A ladder of bounds on the lowest ¹Σg⁺, ³Σu⁺ and ¹Σu⁺ levels of two electrons on six charges 1/3 (line, R = 5 bohr)

Two electrons move in the continuum around fixed point charges: X(1), X(2), X(3), X(4), X(5) and X(6) lie on a line in that order, with spacing R, where R = 5. In atomic units Ĥ = h₁ + h₂ + 1/r₁₂, with h = −∇²/2 − (1/3)/r_X(1) − (1/3)/r_X(2) − (1/3)/r_X(3) − (1/3)/r_X(4) − (1/3)/r_X(5) − (1/3)/r_X(6). Energies omit the Coulomb energy among the centres, 5·(1/9)/5 + 4·(1/9)/10 + 3·(1/9)/15 + 2·(1/9)/20 + (1/9)/25 ≈ 0.193. The point group is D∞h, of whose rotations about the z axis only multiples of 45° are used to sort the states. In each of the sectors ¹Σg⁺ (totally symmetric), ³Σu⁺ (transforming like z) and ¹Σu⁺, the levels are E₀ ≤ E₁ ≤ …, with each multiplet counted once. Enclose E₀.

Bounds are rounded outwards (lower ones and ρ down, upper ones up). Percentage gaps come from the printed numbers.

The simplest bound unites the centres. With the hydrogen-like g_A = −∇²/2 − 2/r_A, h = (1/6)g_X(1) + (1/6)g_X(2) + (1/6)g_X(3) + (1/6)g_X(4) + (1/6)g_X(5) + (1/6)g_X(6), so dropping the repulsion and filling each g's shells gives at least −4 for singlets (1s²) and −2.5 for triplets (1s 2s). The states of h below −0.095 are counted by the eigenvalues above 1 of its Birman–Schwinger kernel. Expanding that in 1224 Sturmians, with a bound on the rest, shows that eigenvalue number 24 is at most 0.998, so there are only 23: 5×σg + 4×σu + 3×πu + 2×πg + δg + δu. Gaussian orbitals |i⟩ approximate those, and σu + σg more allow for correlation. Bounds on their residuals prove h ≥ Σ eᵢ|i⟩⟨i| − 0.095(1 − P), where P projects on all 25. These are the main ones used below, with their radius about the centre of charge, their mean inverse distance from each kind of centre (which shows where they sit) and their e:

orbital | √⟨r²⟩ | ⟨1/r_X(1)⟩ | ⟨1/r_X(2)⟩ | ⟨1/r_X(3)⟩ | e
1σg | 5.19 | 0.09 | 0.17 | 0.29 | −0.2880
1σu | 7.74 | 0.12 | 0.22 | 0.19 | −0.2616
2σg | 9.22 | 0.15 | 0.20 | 0.16 | −0.2318
2σu | 10.2 | 0.17 | 0.14 | 0.18 | −0.1986

¹Σg⁺ has 6·7/2 (σg⊗σg) + 5·6/2 (σu⊗σu) + 3·4/2 (πu⊗πu) + 2·3/2 (πg⊗πg) + 1·2/2 (δg⊗δg) + 1·2/2 (δu⊗δu) = 47 configurations. ³Σu⁺ has 6·5 (σg⊗σu) + 3·2 (πu⊗πg) + 1·1 (δg⊗δu) = 37 configurations. ¹Σu⁺ has 6·5 (σg⊗σu) + 3·2 (πu⊗πg) + 1·1 (δg⊗δu) = 37 configurations. Without repulsion a configuration has its bare energy, the sum of its e. A state with an electron outside P is only known to lie above −0.2880 − 0.095 = −0.3830, a ceiling on every bound from these orbitals. Bazley's projection restores part of the repulsion: by Cauchy–Schwarz, 1/r₁₂ is at least the operator that is (Q r₁₂ Q)⁻¹ on a set Q of configurations and 0 elsewhere, so that replacement lowers every level.

Alone in Q, a configuration is lifted by 1/⟨r₁₂⟩, which is less than its true ⟨1/r₁₂⟩, while the others stay at their bare energies. The lowest few are:

sector | configuration | bare | ⟨r₁₂⟩ | bare + 1/⟨r₁₂⟩ | ⟨1/r₁₂⟩
¹Σg⁺ | (1σg)² | −0.2880 − 0.2880 = −0.5760 | 6.541 | −0.42 | 0.210
¹Σg⁺ | (1σu)² | −0.2616 − 0.2616 = −0.5232 | 9.517 | −0.42 | 0.167
¹Σg⁺ | 1σg 2σg | −0.2880 − 0.2318 = −0.5198 | 9.097 | −0.41 | 0.177
¹Σg⁺ | (2σg)² | −0.2318 − 0.2318 = −0.4636 | 11.23 | −0.37 | 0.149
³Σu⁺ | 1σg 1σu | −0.2880 − 0.2616 = −0.5496 | 10.49 | −0.45 | 0.111
³Σu⁺ | 1σu 2σg | −0.2616 − 0.2318 = −0.4934 | 13.26 | −0.42 | 0.100
³Σu⁺ | 1σg 2σu | −0.2880 − 0.1986 = −0.4866 | 10.46 | −0.39 | 0.118
³Σu⁺ | 2σg 2σu | −0.2318 − 0.1986 = −0.4304 | 15.06 | −0.36 | 0.0936
¹Σu⁺ | 1σg 1σu | −0.2880 − 0.2616 = −0.5496 | 6.284 | −0.39 | 0.217
¹Σu⁺ | 1σu 2σg | −0.2616 − 0.2318 = −0.4934 | 7.686 | −0.36 | 0.198
¹Σu⁺ | 1σg 2σu | −0.2880 − 0.1986 = −0.4866 | 10.09 | −0.39 | 0.164
¹Σu⁺ | 2σg 2σu | −0.2318 − 0.1986 = −0.4304 | 8.665 | −0.31 | 0.178

With Q made of all configurations of the lowest orbitals (22 s in all), each sector's first two levels are bounded as follows:

orbitals | size of Q in ¹Σg⁺ | E₀ ≥ | E₁ ≥ | size of Q in ³Σu⁺ | E₀ ≥ | E₁ ≥ | size of Q in ¹Σu⁺ | E₀ ≥ | E₁ ≥
1 | 1 | −0.5232 | −0.5198 | 0 | −0.5496 | −0.4934 | 0 | −0.5496 | −0.4934
2 | 2 | −0.5198 | −0.4636 | 1 | −0.4934 | −0.4866 | 1 | −0.4934 | −0.4866
3 | 4 | −0.4611 | −0.4602 | 2 | −0.4866 | −0.4596 | 2 | −0.4866 | −0.4304
4 | 6 | −0.4611 | −0.4499 | 4 | −0.4606 | −0.4235 | 4 | −0.4261 | −0.4235
7 | 10 | −0.4610 | −0.4315 | 6 | −0.4606 | −0.4206 | 6 | −0.4261 | −0.4206
11 | 18 | −0.4610 | −0.4095 | 13 | −0.4605 | −0.4098 | 13 | −0.4259 | −0.4098
23 | 36 | −0.4609 | −0.4095 | 27 | −0.4605 | −0.4062 | 27 | −0.4258 | ceiling
24 | 41 | −0.4609 | −0.4095 | 32 | −0.4605 | −0.4062 | 32 | −0.4258 | ceiling
25 | 47 | −0.4609 | −0.4095 | 37 | −0.4605 | −0.4062 | 37 | −0.4258 | ceiling

For a normalized ψ of K symmetrized correlated Gaussians, λ = ⟨Ĥ⟩ is an upper bound and r = (Ĥ − λ)ψ is the residual. If λ < ρ ≤ E₁, then (Ĥ − E₀)(Ĥ − ρ) ≥ 0, which gives Temple's E₀ ≥ λ − ‖r‖²/(ρ − λ). Even with half its kinetic energy, h is certified to stay above −0.4. So with T the electrons' kinetic energy and any s > 0, Ĥ + c ≥ (T + s)/2 for c = 0.8 + s/2. Dividing the product by Ĥ + c discounts the residual's short wavelengths, and gives the weighted bound E₀ ≥ λ − μ(ρ + c)/(ρ − λ) for a certified μ ≥ 2⟨r|(T + s)⁻¹|r⟩. Both norms are rounded up far enough to cover the rounding of λ.

¹Σg⁺ has ρ = −0.41, s = 0.2 and c = 0.9:

K | λ | ‖r‖² | μ | Temple's bound | weighted bound | seconds
4 | −0.4529 | 0.0122 | 0.0102 | −0.738 | −0.5695 | 0.1
8 | −0.4568 | 0.00856 | 0.00421 | −0.640 | −0.5009 | 0.3
16 | −0.4584 | 0.00568 | 0.00149 | −0.576 | −0.4735 | 0.6
32 | −0.45898 | 0.00340 | 0.000371 | −0.5284 | −0.46270 | 1.4
64 | −0.459120 | 0.00154 | 5.52×10⁻⁵ | −0.4905 | −0.459671 | 4.6
128 | −0.4591397 | 0.000596 | 6.18×10⁻⁶ | −0.4713 | −0.4592014 | 18
256 | −0.45914186 | 0.000259 | 5.57×10⁻⁷ | −0.46442 | −0.45914742 | 71

In the last row ρ − λ = 0.04914186, so the weighted bound subtracts 5.57×10⁻⁷·0.49/0.04914186 ≤ 0.00000556.

³Σu⁺ has ρ = −0.407, s = 0.2 and c = 0.9:

K | λ | ‖r‖² | μ | Temple's bound | weighted bound | seconds
4 | −0.4526 | 0.0121 | 0.00983 | −0.718 | −0.5589 | 0.1
8 | −0.4565 | 0.00845 | 0.00393 | −0.628 | −0.4957 | 0.3
16 | −0.4580 | 0.00577 | 0.00129 | −0.572 | −0.4705 | 0.7
32 | −0.45855 | 0.00308 | 0.000309 | −0.5183 | −0.46151 | 1.4
64 | −0.458670 | 0.00149 | 4.55×10⁻⁵ | −0.4876 | −0.459105 | 4.7
128 | −0.4586860 | 0.000612 | 4.78×10⁻⁶ | −0.4706 | −0.4587316 | 17
256 | −0.45868771 | 0.000221 | 4.44×10⁻⁷ | −0.46297 | −0.45869195 | 68

In the last row ρ − λ = 0.05168771, so the weighted bound subtracts 4.44×10⁻⁷·0.493/0.05168771 ≤ 0.00000424.

¹Σu⁺ has ρ = −0.383, s = 0.2 and c = 0.9:

K | λ | ‖r‖² | μ | Temple's bound | weighted bound | seconds
4 | −0.414 | 0.0119 | 0.0118 | −0.798 | −0.611 | 0.09
8 | −0.4210 | 0.00951 | 0.00572 | −0.672 | −0.4989 | 0.2
16 | −0.4231 | 0.00715 | 0.00210 | −0.602 | −0.4502 | 0.6
32 | −0.42397 | 0.00390 | 0.000514 | −0.5192 | −0.43046 | 1.5
64 | −0.42416 | 0.00176 | 8.65×10⁻⁵ | −0.4670 | −0.42525 | 4.5
128 | −0.424196 | 0.000799 | 1.45×10⁻⁵ | −0.4436 | −0.424378 | 12
256 | −0.4242014 | 0.000328 | 1.01×10⁻⁶ | −0.43217 | −0.4242141 | 65

In the last row ρ − λ = 0.0412014, so the weighted bound subtracts 1.01×10⁻⁶·0.517/0.0412014 ≤ 0.0000127.

Here are the lower bounds together. In brackets is each one's gap to the best upper bound, relative to the ionization energy (the ion's ground energy, from a separate trial function, less this level's upper bound: −0.287 + 0.459 = 0.172 for ¹Σg⁺, −0.287 + 0.458 = 0.171 for ³Σu⁺, −0.287 + 0.424 = 0.137 for ¹Σu⁺).

method | ¹Σg⁺ | ³Σu⁺ | ¹Σu⁺
united centres | −4 (2059%) | −2.5 (1194%) | −4 (2610%)
bare | −0.5760 (68%) | −0.5496 (53%) | −0.5496 (92%)
Bazley, one configuration | −0.5232 (37%) | −0.4934 (20%) | −0.4934 (51%)
Bazley, 25 orbitals | −0.4609 (1.0%) | −0.4605 (1.1%) | −0.4258 (1.2%)
Temple | −0.46442 (3.1%) | −0.46297 (2.5%) | −0.43217 (5.8%)
weighted | −0.45914742 (0.0032%) | −0.45869195 (0.0025%) | −0.4242141 (0.0093%)
E₀ ∈ | [−0.45914742, −0.45914186] | [−0.45869195, −0.45868771] | [−0.4242141, −0.4242014]

³Σu⁺ − ¹Σg⁺ is in [0.00044991, 0.00045971], and the first row whose bound on ³Σu⁺ proves that order is "weighted". ¹Σu⁺ − ¹Σg⁺ is in [0.03492776, 0.03494602], and the first row whose bound on ¹Σu⁺ proves that order is "Bazley, 25 orbitals". Adding at most 0.194 for the centres puts ¹Σg⁺ below −0.265, at least 0.153 below separated centres with one 1s electron on a charge 1/3 and one 1s electron on another charge 1/3 (−1/18 − 1/18 = −1/9), which is not the only way to break up. Adding at most 0.194 for the centres puts ³Σu⁺ below −0.264, at least 0.152 below separated centres with one 1s electron on a charge 1/3 and one 1s electron on another charge 1/3. The lowest triplet is ³Σu⁺, as the same methods give ³Σg⁺ ≥ −0.4251 and at least −0.3830 in every other sector. The last trial functions have these means, which are not bounds (Σ runs over the electrons, and equivalent centres are averaged):

state | kinetic energy | r₁₂ | 1/r₁₂ | Σ1/r_X(1) | Σ1/r_X(2) | Σ1/r_X(3)
¹Σg⁺ | 0.157 | 14.5 | 0.076 | 0.258 | 0.420 | 0.360
³Σu⁺ | 0.159 | 14.7 | 0.074 | 0.260 | 0.421 | 0.356
¹Σu⁺ | 0.171 | 13.6 | 0.082 | 0.278 | 0.332 | 0.406